Temple–Kato bounds from the top down for a hindered plane rotor

(a) A plane rotor has H = −d²/dθ² + V with V = (1/5) cos θ, on 2π-periodic functions and in units of its rotational constant. E₀ < E₁ < … are its levels among states even in θ. Starting from a crude lower bound on E₂, enclose E₁ and then E₀.
(b) As in (a), with V = (1/2) cos θ.
(c) As in (a), with V = cos θ.

Bounds are rounded outwards (lower ones down, upper ones up), and energy variances are rounded up. Gaps and percentages come from the rounded numbers as printed.

(a) With c = cos θ ∈ [−1, 1], V = c/5.

Without V, level n is n². Since
  V + 1/5 = c/5 + 1/5 = (1/5)(c + 1) ≥ 0
min–max gives E₂ ≥ 4 − 1/5 = 19/5.

Write η for a state's mean energy and σ² for its variance. For χ = 1/8 + c − c²/20, (H − 1)χ = −c³/100 + c²/20 + c/40 − 1/40. Averaging over the normalized measure, ⟨cⁿ⁺²⟩/⟨cⁿ⟩ = (n + 1)/(n + 2) and odd moments vanish, so ⟨c²⟩ = 1/2, ⟨c⁴⟩ = 3/8 and ⟨c⁶⟩ = 5/16. Then
  ‖χ‖² = ⟨c⁴/400 − c³/10 + 79c²/80 + c/4 + 1/64⟩ = 3/3200 + 79/160 + 1/64 = 1633/3200
  (χ, (H − 1)χ) = ⟨c⁵/2000 − c⁴/80 + 19c³/400 + 13c²/400 − 7c/320 − 1/320⟩ = −3/640 + 13/800 − 1/320 = 27/3200
  ‖(H − 1)χ‖² = ⟨c⁶/10000 − c⁵/1000 + c⁴/500 + 3c³/1000 − 3c²/1600 − c/800 + 1/1600⟩ = 1/32000 + 3/4000 − 3/3200 + 1/1600 = 3/6400
so η₁ = 1 + (27/3200)/(1633/3200) = 1660/1633 and σ₁² = (3/6400)/(1633/3200) − (27/1633)² < 0.000646. As (H − E₁)(H − 19/5) ≥ 0, E₁ ≥ 1660/1633 − 0.000646/(19/5 − 1660/1633) > 1.016301.

Now E₁ ≥ 1 serves in Temple's inequality for the lowest level. For ψ = 1 − c/5, Hψ = −c²/25. With the same moments,
  ‖ψ‖² = ⟨c²/25 − 2c/5 + 1⟩ = 1/50 + 1 = 51/50
  (ψ, Hψ) = ⟨c³/125 − c²/25⟩ = −1/50
  ‖Hψ‖² = ⟨c⁴/625⟩ = 3/5000
so η = (−1/50)/(51/50) = −1/51 and σ² = (3/5000)/(51/50) − (1/51)² = 53/260100. Thus E₀ ≥ −1/51 − (53/260100)/(1 + 1/51) = −103/5200 > −0.019808.

Since E₀ ≤ −1/51, also (H + 1/51)(H − E₁) ≥ 0, and χ gives Kato's E₁ ≤ 1660/1633 + 0.000646/(1660/1633 + 1/51) < 1.017158.

So −0.019808 ≤ E₀ ≤ −0.019607, a gap of 0.11% of the zero-point energy (0.180). Numerically (uncertified) E₀ ≈ −0.0196623. On the same scale the lower bound misses it by 0.081%, and the upper by 0.031%. The interval 1.016301 ≤ E₁ ≤ 1.017158, around the numerical 1.0163257, is 0.083% of the numerical spacing.

(b) With c = cos θ ∈ [−1, 1], V = c/2.

Without V, level n is n². Since
  V + 1/2 = c/2 + 1/2 = (1/2)(c + 1) ≥ 0
min–max gives E₂ ≥ 4 − 1/2 = 7/2.

For χ = 1/3 + c − c²/6, (H − 1)χ = c/6 − c³/12. Averaging over the normalized measure, ⟨cⁿ⁺²⟩/⟨cⁿ⟩ = (n + 1)/(n + 2) and odd moments vanish, so ⟨c²⟩ = 1/2, ⟨c⁴⟩ = 3/8 and ⟨c⁶⟩ = 5/16. Then
  ‖χ‖² = ⟨c⁴/36 − c³/3 + 8c²/9 + 2c/3 + 1/9⟩ = 1/96 + 4/9 + 1/9 = 163/288
  (χ, (H − 1)χ) = ⟨c⁵/72 − c⁴/12 − c³/18 + c²/6 + c/18⟩ = −1/32 + 1/12 = 5/96
  ‖(H − 1)χ‖² = ⟨c⁶/144 − c⁴/36 + c²/36⟩ = 5/2304 − 1/96 + 1/72 = 13/2304
so η₁ = 1 + (5/96)/(163/288) = 178/163 and σ₁² = (13/2304)/(163/288) − (15/163)² < 0.00151. As (H − E₁)(H − 7/2) ≥ 0, E₁ ≥ 178/163 − 0.00151/(7/2 − 178/163) > 1.091397.

Now E₁ ≥ 13/12 serves in Temple's inequality for the lowest level. For ψ = 1 − 7c/15 + c²/20, Hψ = c³/40 − c²/30 + c/30 − 1/10. With the same moments,
  ‖ψ‖² = ⟨c⁴/400 − 7c³/150 + 143c²/450 − 14c/15 + 1⟩ = 3/3200 + 143/900 + 1 = 33403/28800
  (ψ, Hψ) = ⟨c⁵/800 − c⁴/75 + 19c³/450 − 97c²/1800 + 2c/25 − 1/10⟩ = −1/200 − 97/3600 − 1/10 = −19/144
  ‖Hψ‖² = ⟨c⁶/1600 − c⁵/600 + c⁴/360 − 13c³/1800 + 7c²/900 − c/150 + 1/100⟩ = 1/5120 + 1/960 + 7/1800 + 1/100 = 697/46080
so η = (−19/144)/(33403/28800) = −3800/33403 and σ² = (697/46080)/(33403/28800) − (3800/33403)² < 0.0000997. Thus E₀ ≥ −3800/33403 − 0.0000997/(13/12 + 3800/33403) > −0.113846.

Since E₀ ≤ −3800/33403, also (H + 3800/33403)(H − E₁) ≥ 0, and χ gives Kato's E₁ ≤ 178/163 + 0.00151/(178/163 + 3800/33403) < 1.093277.

So −0.113846 ≤ E₀ ≤ −0.113762, a gap of 0.022% of the zero-point energy (0.386). Numerically (uncertified) E₀ ≈ −0.1137847. On the same scale the lower bound misses it by 0.016%, and the upper by 0.0059%. The interval 1.091397 ≤ E₁ ≤ 1.093277, around the numerical 1.0928252, is 0.16% of the numerical spacing. Note that η₁ ≈ 1.0920245 lies below E₁, so it is no upper bound.

(c) With c = cos θ ∈ [−1, 1], V = c.

Without V, level n is n². Since
  V + 1 = c + 1 ≥ 0
min–max gives E₂ ≥ 4 − 1 = 3.

For χ = 3/5 + c − 2c²/5, (H − 1)χ = −2c³/5 − c²/5 + 3c/5 + 1/5. Averaging over the normalized measure, ⟨cⁿ⁺²⟩/⟨cⁿ⟩ = (n + 1)/(n + 2) and odd moments vanish, so ⟨c²⟩ = 1/2, ⟨c⁴⟩ = 3/8 and ⟨c⁶⟩ = 5/16. Then
  ‖χ‖² = ⟨4c⁴/25 − 4c³/5 + 13c²/25 + 6c/5 + 9/25⟩ = 3/50 + 13/50 + 9/25 = 17/25
  (χ, (H − 1)χ) = ⟨4c⁵/25 − 8c⁴/25 − 17c³/25 + 2c²/5 + 14c/25 + 3/25⟩ = −3/25 + 1/5 + 3/25 = 1/5
  ‖(H − 1)χ‖² = ⟨4c⁶/25 + 4c⁵/25 − 11c⁴/25 − 2c³/5 + 7c²/25 + 6c/25 + 1/25⟩ = 1/20 − 33/200 + 7/50 + 1/25 = 13/200
so η₁ = 1 + (1/5)/(17/25) = 22/17 and σ₁² = (13/200)/(17/25) − (5/17)² = 21/2312. As (H − E₁)(H − 3) ≥ 0, E₁ ≥ 22/17 − (21/2312)/(3 − 22/17) = 299/232 > 1.28879.

Now E₁ ≥ 5/4 serves in Temple's inequality for the lowest level. For ψ = 1 − 17c/20 + c²/5, Hψ = c³/5 − c²/20 + 3c/20 − 2/5. With the same moments,
  ‖ψ‖² = ⟨c⁴/25 − 17c³/50 + 449c²/400 − 17c/10 + 1⟩ = 3/200 + 449/800 + 1 = 1261/800
  (ψ, Hψ) = ⟨c⁵/25 − 9c⁴/50 + 109c³/400 − 103c²/400 + 49c/100 − 2/5⟩ = −27/400 − 103/800 − 2/5 = −477/800
  ‖Hψ‖² = ⟨c⁶/25 − c⁵/50 + c⁴/16 − 7c³/40 + c²/16 − 3c/25 + 4/25⟩ = 1/80 + 3/128 + 1/32 + 4/25 = 727/3200
so η = (−477/800)/(1261/800) = −477/1261 and σ² = (727/3200)/(1261/800) − (477/1261)² < 0.00105. Thus E₀ ≥ −477/1261 − 0.00105/(5/4 + 477/1261) > −0.37892.

Since E₀ ≤ −477/1261, also (H + 477/1261)(H − E₁) ≥ 0, and χ gives Kato's E₁ ≤ 22/17 + (21/2312)/(22/17 + 477/1261) < 1.29955.

So −0.37892 ≤ E₀ ≤ −0.37827, a gap of 0.10% of the zero-point energy (0.622). Numerically (uncertified) E₀ ≈ −0.378489. On the same scale the lower bound misses it by 0.069%, and the upper by 0.035%. The interval 1.28879 ≤ E₁ ≤ 1.29955, around the numerical 1.293166, is 0.64% of the numerical spacing.